Ground-state bootstrap of a loop of three Josephson junctions

Superconducting islands 1 and 2 and the ground, 0, are joined by the junctions 1–0, 1–2 (flux phase π/2) and 2–0. A junction of the default area, 1, has capacitance C and Josephson energy 6, in units of e²/2C. A further capacitance C joins 1–2. H = 4nᵀc⁻¹n + V, where c is the capacitance matrix in units of C, nⱼ = −i ∂/∂φⱼ counts Cooper pairs, with no cut-off, and
  V = −6 cos φ₁ − 6 cos φ₂ + 6 sin(φ₁ − φ₂).
Bound the ground energy E₀ on both sides.

Bounds, including derived ones, are rounded outwards (lower ones down, upper ones up). Gaps and growth factors come from the printed numbers.

Here c = [3, −2; −2, 3], so the charging energy is 2.4n₁² + 3.2n₁n₂ + 2.4n₂². The ground state is invariant under (φ₁, φ₂) → (−φ₂, −φ₁). For an angle θ, write i[H, θ] = 2κm with [θ, m] = i, and V′ = i[m, V]. The stationarity of m sin tθ is the recursion 2κt⟨m cos tθ m⟩ = ⟨V′ sin tθ⟩ − ½κt³⟨cos tθ⟩. For instance, at t = 1:
  θ = φ₁: κ = 2.4, m = (3n₁ + 2n₂)/3, V′ = 6 sin φ₁ + 4 sin φ₂ + 2 cos(φ₁ − φ₂)
    ⟨m cos θ m⟩ = (15 − 6⟨cos φ₁⟩ + 5⟨sin φ₂⟩ − 15⟨cos 2φ₁⟩ − 10⟨cos(φ₁ + φ₂)⟩ + 10⟨cos(φ₁ − φ₂)⟩ + 5⟨sin(2φ₁ − φ₂)⟩)/24
  θ = φ₁ − φ₂: κ = 1.6, m = 0.5n₁ − 0.5n₂, V′ = 3 sin φ₁ − 3 sin φ₂ + 6 cos(φ₁ − φ₂)
    ⟨m cos θ m⟩ = (15⟨cos φ₁⟩ + 15⟨cos φ₂⟩ − 8⟨cos(φ₁ − φ₂)⟩ − 15⟨cos(2φ₁ − φ₂)⟩ − 15⟨cos(φ₁ − 2φ₂)⟩ + 30⟨sin(2φ₁ − 2φ₂)⟩)/32

For a real periodic F, H is the local energy ε = (H exp F)/exp F plus a positive form in the operators ∂ⱼ − ∂ⱼF. Take
  F = 0.8 cos φ₁ + 0.8 cos φ₂ − sin(φ₁ − φ₂)
  ∂₁F = −0.8 sin φ₁ − cos(φ₁ − φ₂)
  ∂₂F = −0.8 sin φ₂ + cos(φ₁ − φ₂)
  ε = −2.336 − 4.08 cos φ₁ + 0.64 sin φ₁ − 4.08 cos φ₂ − 0.64 sin φ₂ + 0.768 cos 2φ₁ + 1.024 cos(φ₁ + φ₂) − 1.024 cos(φ₁ − φ₂) + 4.4 sin(φ₁ − φ₂) + 0.768 cos 2φ₂ − 0.64 sin(2φ₁ − φ₂) − 0.64 sin(φ₁ − 2φ₂) − 0.8 cos(2φ₁ − 2φ₂)
A sum of squares proves ε ≥ −11.07, so E₀ ≥ −11.07. With more harmonics,
  F = 0.77 cos φ₁ + 0.77 cos φ₂ + 0.03 cos(φ₁ + φ₂) + 0.13 cos(φ₁ − φ₂) − 1.31 sin(φ₁ − φ₂) + 0.07 cos(2φ₁ − 2φ₂)
  ε = −2.82864 − 4.32448 cos φ₁ + 0.80696 sin φ₁ − 4.32448 cos φ₂ − 0.80696 sin φ₂ + 0.71148 cos 2φ₁ + 1.18864 cos(φ₁ + φ₂) − 0.76976 cos(φ₁ − φ₂) + 3.61056 sin(φ₁ − φ₂) + 0.71148 cos 2φ₂ + 0.0924 cos(2φ₁ + φ₂) − 0.00616 cos(2φ₁ − φ₂) − 0.80696 sin(2φ₁ − φ₂) + 0.0924 cos(φ₁ + 2φ₂) − 0.00616 cos(φ₁ − 2φ₂) − 0.80696 sin(φ₁ − 2φ₂) + 0.0036 cos(2φ₁ + 2φ₂) − 0.91136 cos(2φ₁ − 2φ₂) − 0.27248 sin(2φ₁ − 2φ₂) + 0.08624 cos(3φ₁ − 2φ₂) + 0.08624 cos(2φ₁ − 3φ₂) + 0.02912 cos(3φ₁ − 3φ₂) − 0.29344 sin(3φ₁ − 3φ₂) + 0.01568 cos(4φ₁ − 4φ₂)
Now ε ≥ −10.76, so E₀ ≥ −10.76.

At level L, an operator O combines products of up to L of V's exponentials, and of up to L − 1 with one nⱼ. Every state has ⟨O†O⟩ ≥ 0, and the ground state is stationary and has ⟨O†[H, O]⟩ ≥ 0 too. The least and greatest ⟨H⟩ that they allow bound E₀, by exactly checked semidefinite duals. The gap is from the lower bound to the best trial energy, relative to the zero-point energy, E₀ − min V ≈ 5.43.

L | operators | lower, from ⟨O†O⟩ alone | lower | upper | gap | seconds
1 | 9 | −10.58 | −10.51 | none | 0.065 | 0.09
2 | 33 | −10.173 | −10.1607 | −9.27 | 6.0×10⁻⁴ | 0.7
3 | 75 | −10.1592 | −10.157488 | −10.129 | 9.6×10⁻⁶ | 6

Trial states give E₀ ≤ −9.01 (a product state) and E₀ ≤ −10.157436 (all |nⱼ| ≤ 15). With constraints left out at level 2:

restriction | lower | distance from the best trial energy grows by
no exponential multiplies an nⱼ | −10.219 | ×19
only multiples of one term's angle | −10.1628 | ×1.6
⟨O†[H, O]⟩ ≥ 0 only at level 1, stationarity kept | −10.172 | ×4.5
no product of two exponentials | −10.185 | ×8.4
no new operator uses φ₁ or φ₂ | −10.36 | ×62

The constraints bound other means too. The last two columns are uncertified.

mean of | certified at level 2, with ⟨H⟩ ≤ the trial energy | an optimum of ⟨O†O⟩ ≥ 0 at level 1 | product state
cos φ₁ | [0.6926, 0.6941] | 0.69 | 0.73
sin(φ₁ − φ₂) | [−0.7335, −0.7323] | −0.73 | −0.55
n₁² | [0.8828, 0.8880] | 0.75 | 0.63
n₁n₂ | [−0.5300, −0.5254] | −0.45 | 0 within 10⁻⁴
cos(φ₁ − φ₂) | [0.4042, 0.4053] | 0.41 | 0.38

O = cos φ₁ + 0.9 sin φ₁ − cos φ₂ + 0.9 sin φ₂ has zero mean, ⟨O[H, O]⟩ ≤ 9.25 and ⟨O²⟩ ≥ 1.535, so E₁ − E₀ ≤ 6.027 (diagonalization gives 4.471). With a flux phase of 0 on junction 1–2 instead, level 2 and a trial state put E₀ in [−12.1329, −12.1291], lower by at least 1.97. With a flux phase of π on junction 1–2 instead, level 2 and a trial state put E₀ in [−5.375, −5.363], higher by at least 4.78. The harmonic approximation min V + ½Σω, with min V ≈ −15.588 and ω ≈ 4.99, 6.45, gives −9.868, which is provably too high.